Bound states of a tree with eleven attractive vertices and one lead

The wires are CD, DE, EG, FH, HI, HK of length 1; AB, BC, EF, IJ, KL, KM, KN of length 2. A half-infinite lead starts at I. A continuous ψ has the energy ∫ψ′² + Σαψ(vertex)², with α = −3/2 at C and E; α = −1 at B, D, F, G, I and J; α = −1/2 at K, M and N; α = 0 at A, H and L. Count the levels λ = −κ² below the continuum, and bound them.

Bounds on λ and κ are rounded outwards (lower ones down, upper ones up), and for the supersolution κ coth κℓ is rounded down and κ/sinh κℓ up. Percentages and factors come from the printed bounds, and are rounded up.

For given vertex values, named after the vertices, the least energy is approached with ψ linear on the wires and nearly constant on the leads:

A²/2 + D² + E² + F²/2 + 3H² + I²/2 − J²/2 + 2K² + L²/2 − AB − BC − 2CD − 2DE − EF − 2EG − 2FH − 2HI − 2HK − IJ − KL − KM − KN
= (1/2)(A − B)² − (1/2)(B + C)² + (1/2)(C − 2D)² − (D + E)² − (1/2)(J + I)² + (I − H)² + (1/2)(L − K)² + 2(E − F/4 − G/2)² − (1/2)(G + F/2)² + (1/2)(F − 2H)² + (3/2)(K − 2H/3 − M/3 − N/3)² − (2/3)(H + M/2 + N/2)².

With five negative squares, there are exactly five negative levels. Only twelve squares appear, so there is also a bounded solution at exactly zero energy.

Cutting every wire at its midpoint lowers all levels, and forcing ψ = 0 at a vertex's neighbours raises the lowest. Either way, each attractive vertex is left at the centre of a star, whose κ solves one equation.

vertex | cut star | pinned star
B | κ[2 tanh(κ)] = 1, κ ≤ 0.772 | unbound: Σ1/ℓ = 1 ≥ 1
C | κ[tanh(κ/2) + tanh(κ)] = 3/2, κ ≤ 1.133 | unbound: Σ1/ℓ = 3/2 ≥ 3/2
D | κ[2 tanh(κ/2)] = 1, κ ≤ 1.044 | unbound: Σ1/ℓ = 2 ≥ 1
E | κ[2 tanh(κ/2) + tanh(κ)] = 3/2, κ ≤ 0.935 | unbound: Σ1/ℓ = 5/2 ≥ 3/2
F | κ[tanh(κ/2) + tanh(κ)] = 1, κ ≤ 0.888 | unbound: Σ1/ℓ = 3/2 ≥ 1
G | κ[tanh(κ/2)] = 1, κ ≤ 1.544 | unbound: Σ1/ℓ = 1 ≥ 1
I | κ[1 + tanh(κ/2) + tanh(κ)] = 1, κ ≤ 0.562 | unbound: Σ1/ℓ = 3/2 ≥ 1
J | κ[tanh(κ)] = 1, κ ≤ 1.2 | κ[coth(2κ)] = 1, κ ≥ 0.957
K | κ[tanh(κ/2) + 3 tanh(κ)] = 1/2, κ ≤ 0.387 | unbound: Σ1/ℓ = 5/2 ≥ 1/2
M, N | κ[tanh(κ)] = 1/2, κ ≤ 0.772 | unbound: Σ1/ℓ = 1/2 ≥ 1/2

So −2.39 ≤ λ₁ ≤ −0.915.

For given vertex values, the least energy plus κ²∫ψ² is a quadratic form. Its matrix Q has the diagonal α + κ×(leads) + Σκ coth κℓ and the off-diagonals −κ/sinh κℓ. At κ = 1.12, (κ coth κℓ, κ/sinh κℓ) is (1.386, 0.818) for ℓ = 1; (1.145, 0.242) for ℓ = 2. Rounded down and applied to (2, 7, 31, 37, 49, 10, 104, 3, 2, 4, 1, 1, 1, 1), Q gives

A: 1.145×2 − 0.242×7 = 0.596
B: 1.290×7 − 0.242×(2 + 31) = 1.044
C: 1.031×31 − 0.242×7 − 0.818×37 = 0.001
D: 1.772×37 − 0.818×(31 + 49) = 0.124
E: 2.417×49 − 0.818×(37 + 104) − 0.242×10 = 0.675
F: 1.531×10 − 0.242×49 − 0.818×3 = 0.998
G: 0.386×104 − 0.818×49 = 0.062
H: 4.158×3 − 0.818×(10 + 2 + 1) = 1.84
I: 2.651×2 − 0.818×3 − 0.242×4 = 1.88
J: 0.145×4 − 0.242×2 = 0.096
K: 4.321×1 − 0.818×3 − 0.242×(1 + 1 + 1) = 1.141
L: 1.145×1 − 0.242×1 = 0.903
M: 0.645×1 − 0.242×1 = 0.403
N: 0.645×1 − 0.242×1 = 0.403

Such a positive vector with no negative row (a supersolution) makes Q positive semidefinite, so λ₁ ≥ −1.2544. In general Q has one negative pivot for each level below −κ². Take the pivots from A to N.

At κ = 1.116 they are 1.14, 1.23, 0.979, 1.08, 1.79, 1.49, 0.0016, 1.35, 2.14, 0.115, 3.67, 1.13, 0.626, 0.625, and at 1.115 the negative one is G's −0.00031, so −1.2455 ≤ λ₁ ≤ −1.2432.
At κ = 0.999 they are 1.04, 0.999, 0.773, 0.687, 1.11, 1.28, −0.377, 3.42, 2.14, 0.00077, 2.71, 1.01, 0.508, 0.506, and at 0.998 the negative ones are G's −0.38 and J's −0.00024, so −0.9981 ≤ λ₂ ≤ −0.9960.
At κ = 0.824 they are 0.887, 0.653, 0.438, −0.397, 3.84, 1.08, 0.0025, 1.30, 1.31, −0.195, 2.60, 0.846, 0.344, 0.338, and at 0.823 the negative ones are D's −0.41, G's −0.0013 and J's −0.17, so −0.6790 ≤ λ₃ ≤ −0.6773.
At κ = 0.545 they are 0.684, 0.118, −1.16, 1.97, 0.919, 0.595, −1.20, 2.16, 0.906, −0.504, 2.11, 0.603, 0.092, 0.00024, and at 0.544 the negative ones are C's −1.2, G's −1.2, J's −0.51 and N's −0.0024, so −0.2971 ≤ λ₄ ≤ −0.2959.
At κ = 0.303 they are 0.560, −0.276, 0.892, −0.026, 37.9, 0.584, 0.0045, 1.34, 0.168, −1.76, 0.701, 0.244, −0.666, 0.125, and at 0.302 the negative ones are B's −0.28, D's −0.032, G's −0.00078, J's −0.93 and M's −0.13, so −0.09181 ≤ λ₅ ≤ −0.09120.

Against those upper bounds, κ² of the deepest cut stars overstates the binding energies by at most 92%, 45%, 90%, a factor of 3.7 and a factor of 9.6, and the supersolution, with κ set just above the numerical ground state's, overstates the first by at most 0.91%.